Bounds from concavity in the Hubbard model on the square lattice at n = 1

Spin-½ electrons move on an infinite two-dimensional lattice. The bond vectors, in the lattice basis, are (1,0), (0,1). Each site has four bonds.

  H = −Σ_bonds t T_ij + Σ_sites (U/2) q_i²,

with T_ij = Σ_σ (c†_iσ c_jσ + h.c.) and q_i = n_i − 1. Here t = 1 and U = 2. There is n = 1 electron per site, and e is the ground-state energy per site. What do energy bounds at other values of U prove about w = ⟨∂H/∂U⟩ per site, in any ground state at U = 2?

Bounds on e and w are rounded outwards (lower ones down, upper ones up), and a tiny safety margin can shift even round values. Gaps come from the printed numbers.

Here w = 0.5⟨q_i²⟩, averaged over equivalent terms. The ground state at U = 2 is a trial state at any other U, so e(U) ≤ e(2) + (U − 2)w. A lower bound at a larger U therefore limits w from below, and one at a smaller U from above.

Lower bounds come from Anderson's argument. In a symmetry-averaged state equivalent terms have equal means, so one cell of H has the same mean as any cluster operator h with the same total coefficient for each type of term. That mean is at least the lowest level of h over all particle numbers. The coefficients are optimized on the sites 00 01 10 11, and then on 00 01 02 10 11 12 20 21, there with T_ij and S_i·S_j allowed on further pairs (S_i the spin at i), in 12 s a point. Sites are named by position, so 10 is the site at (1,0). Upper bounds are from mean-field states or strips in matrix-product states of bond dimension up to 64. The gap between the two is given relative to the energy that the upper bound gains over uncorrelated sites, filled at random so as to minimize just the on-site terms. These have energy 0.

At U = 2, with sites numbered from 1 as listed, the coefficients on four sites round to
  h = −2(T_12 + T_13 + T_24 + T_34)/4 + (q_1² + q_2² + q_3² + q_4²)/4.
With 0, 1, 2, … electrons the lowest levels are about 1.00, −0.25, −1.39, −1.53, −1.670, −1.53, −1.39, −0.25, 1.00. The proved minimum gives e ≥ −1.6705 ≥ −1.671.

At U = 4, the coefficients on four sites round to
  h = −2(T_12 + T_13 + T_24 + T_34)/4 + 2(q_1² + q_2² + q_3² + q_4²)/4.
The levels are about 2.00, 0.50, −0.81, −1.10, −1.414, −1.10, −0.81, 0.50, 2.00. The proved minimum gives e ≥ −1.4143 ≥ −1.415.

The table's other lower bounds, including all those on 8 sites, come from separate certificates that are not shown. Unless stated otherwise, what follows uses the better lower bound in each row.
U | lower bound, 4 sites | lower bound, 8 sites | upper bound | gap
0 | −2.001 | −1.825 | – | –
0.5 | −1.910 | −1.709 | – | –
1 | −1.825 | −1.602 | −1.371 | 17%
1.5 | −1.745 | −1.503 | – | –
2 | −1.671 | −1.410 | −1.138 | 24%
3 | −1.535 | −1.241 | – | –
4 | −1.415 | −1.095 | −0.796 | 38%
6 | −1.213 | −0.864 | – | –
8 | −1.052 | −0.696 | – | –

The chords from U = 2 are:
  to 0: w ≤ (−1.138 + 1.825)/2 ≤ 0.344
  to 0.5: w ≤ (−1.138 + 1.709)/1.5 ≤ 0.381
  to 1: w ≤ (−1.138 + 1.602) ≤ 0.464
  to 1.5: w ≤ (−1.138 + 1.503)/0.5 ≤ 0.730
  to 3: w ≥ (−1.241 + 1.138) ≥ −0.103
  to 4: w ≥ (−1.095 + 1.138)/2 ≥ 0.021
  to 6: w ≥ (−0.864 + 1.138)/4 ≥ 0.068
  to 8: w ≥ (−0.696 + 1.138)/6 ≥ 0.073
So 0.073 ≤ w ≤ 0.344, from U = 8 and 0. The trial state has 0.215 (uncertified). With four sites the range is 0.014 to 0.432. The short chord to 3 is not the best, and over so small a step the gap 0.272 amounts to 0.27 in w.

At U = 1 the best chords go to 6 and 0: w ≥ (−0.864 + 1.371)/5 ≥ 0.101 and w ≤ (−1.371 + 1.825) ≤ 0.454, against 0.249 in the trial state.
At U = 4 the best chords go to 8 and 0: w ≥ (−0.696 + 0.796)/4 ≥ 0.025 and w ≤ (−0.796 + 1.825)/4 ≤ 0.258, against 0.131 in the trial state.
These two ranges overlap, so they do not prove that w changes at all. Concavity also fills in the table: e(2.5) is at least the average of −1.410 and −1.241, so at least −1.326, and at most −1.138 + 0.5 × (0.344) ≤ −0.966.